Building the Kantorovich potential of four electrons on 10 sites of a kagome lattice

A finite lattice model has four electrons, at most one per site. Along two unit vectors at 60°, the sites are A (2,0), B (3,0), C (1,1), D (3,1), E (0,2), F (1,2), G (2,2), H (3,2), J (1,3), K (0,4):

    A B
   C   D
  E F G H
     J
    K

The Coulomb pair energy 36/r is rounded to w = 36, 21, 18, 14, 12, 10, 10 at squared distances r² = 1, 3, 4, 7, 9, 12, 13. The mean occupations are ρ = A 0.5, B 0.3, C 0.55, D 0.3, E 0.35, F 0.5, G 0.5, H 0.55, J 0.2, K 0.25. A plan is a mixture of configurations (lists of occupied sites) with these means, and V is the least mean repulsion of any plan. No quantum state with these occupations has less.

The pair energies are
   B  C  D  E  F  G  H  J  K
A 36 36 21 18 21 18 14 14 10
B    21 36 14 18 21 18 14 10
C       18 36 36 21 14 18 14
D          14 21 36 36 18 12
E             36 18 12 21 18
F                36 18 36 21
G                   36 36 18
H                      21 14
J                         36

Given any potential u on the sites, call a configuration's repulsion minus its sum of u its net energy. If c is the lowest of the 210 net energies, averaging gives V ≥ c + Σ u_i ρ_i. Start from the Fermi–Amaldi potential, 3/4 of Σ_{j≠i} w_ij ρ_j, rounded: u = A 57, B 60, C 64, D 68, E 60, F 71, G 70, H 52, J 68, K 45. The lowest is ADEJ, with c = 106 − 57 − 68 − 60 − 68 = −147, so V ≥ −147 + 247.05 = 100.05.

If every lowest configuration has at most k electrons in a set S, but ρ(S) > k, raising u on S by δ gains δ(ρ(S) − k), until a fuller configuration ties. Each step scans many sets for an S with a large gain. It lists the configurations that are lowest, then one that ties with them soonest and its present net energy.
1. S = ACFGH has ρ = 2.6 but gets 1 from ADEJ. BCHJ has 2 there, at 106 − 60 − 64 − 52 − 68 = −138, so δ = 9. Now u = (66, 60, 73, 68, 60, 80, 79, 61, 68, 45), c = −156, V ≥ 114.45.
2. S = CDEFGH has ρ = 2.75 but gets 2 from ADEJ, BCHJ. AEGH has 3 there, at 116 − 66 − 60 − 79 − 61 = −150, so δ = 6. Now u = (66, 60, 79, 74, 66, 86, 85, 67, 68, 45), c = −168, V ≥ 118.95.
3. S = CEFGJK has ρ = 2.35 but gets 2 from ADEJ, AEGH, BCHJ. BCGK has 3 there, at 105 − 60 − 79 − 85 − 45 = −164, so δ = 4. Now u = (66, 60, 83, 74, 70, 90, 89, 67, 72, 49), c = −176, V ≥ 120.35.
4. S = ACFGJ has ρ = 2.25 but gets 2 from ADEJ, AEGH, BCGK, BCHJ, CDGK. BCGJ has 3 there, at 131 − 60 − 83 − 89 − 72 = −173, so δ = 3. Now u = (69, 60, 86, 74, 70, 93, 92, 67, 75, 49), c = −182, V ≥ 121.1.
5. S = ACF has ρ = 1.55 but gets 1 from ADEJ, AEGH, BCGJ, BCGK, BCHJ, CDGK. BCFH has 2 there, at 125 − 60 − 86 − 93 − 67 = −181, so δ = 1. Now u = (70, 60, 87, 74, 70, 94, 92, 67, 75, 49), c = −183, V ≥ 121.65.
6. S = ACEFK has ρ = 2.15 but gets at most 2 from ADEJ, AEGH, BCFH, BCGJ, BCGK, BCHJ, CDFJ, CDGK. AEFH has 3 there, at 119 − 70 − 70 − 94 − 67 = −182, so δ = 1. Now u = (71, 60, 88, 74, 71, 95, 92, 67, 75, 50), c = −185, V ≥ 121.8.
7. S = ABDFG has ρ = 2.1 but gets 2 from ADEJ, AEFH, AEGH, AFHK, BCFH, BCGK, CDFJ, CDFK, CDGK. ADFJ has 3 there, at 131 − 71 − 74 − 95 − 75 = −184, so δ = 1. Now u = (72, 61, 88, 75, 71, 96, 93, 67, 75, 50), c = −187, V ≥ 121.9.
8. S = AC has ρ = 1.05 but gets 1 from ADEJ, ADFJ, ADFK, AEFH, AEGH, AFGK, AFHK, BCFH, BCGK, CDFJ, CDFK, CDGK. ACGK has 2 there, at 117 − 72 − 88 − 93 − 50 = −186, so δ = 1. Now u = (73, 61, 89, 75, 71, 96, 93, 67, 75, 50), c = −188, V ≥ 121.95.

The lowest configurations can now be mixed into ρ, and such a plan attains the bound:
probability | configuration | repulsion | sum of u
0.25 | AEGH | 18 + 18 + 14 + 18 + 12 + 36 = 116 | 304
0.2 | BCFH | 21 + 18 + 18 + 36 + 14 + 18 = 125 | 313
0.1 | ADFJ | 21 + 21 + 14 + 21 + 18 + 36 = 131 | 319
0.1 | AEFH | 18 + 21 + 14 + 36 + 12 + 18 = 119 | 307
0.1 | BCGK | 21 + 21 + 10 + 21 + 14 + 18 = 105 | 293
0.1 | CDFJ | 18 + 36 + 18 + 21 + 18 + 36 = 147 | 335
0.1 | CDGK | 18 + 21 + 14 + 36 + 12 + 18 = 119 | 307
0.05 | ACGK | 36 + 18 + 10 + 21 + 14 + 18 = 117 | 305
Hence V = 0.25·116 + 0.2·125 + 0.1·131 + 0.1·119 + 0.1·105 + 0.1·147 + 0.1·119 + 0.05·117 = 121.95, which is 42.91 below the mean field, Σ_{i<j} w_ij ρ_i ρ_j ≈ 164.86. Relative to that 42.91, the gap was 51% initially, 7.0% after step 2, 2.0% after step 4, 0.35% after step 6 and 0.12% after step 7.

An error in the potential leaves the bound valid, at this price:
change | a lowest configuration | change in c | change in Σ u_i ρ_i | loss
u_C + 5 | ACGK | −5 | 2.75 | 2.25
u_C − 5 | ADEJ | 0 | −2.75 | 2.75
u_A + 5 | ACGK | −5 | 2.5 | 2.5
u_A − 5 | BCFH | 0 | −2.5 | 2.5
u_G + 5 | ACGK | −5 | 2.5 | 2.5
u_G − 5 | ADEJ | 0 | −2.5 | 2.5
u_B + 5 | BCFH | −5 | 1.5 | 3.5
u_B − 5 | ACGK | 0 | −1.5 | 1.5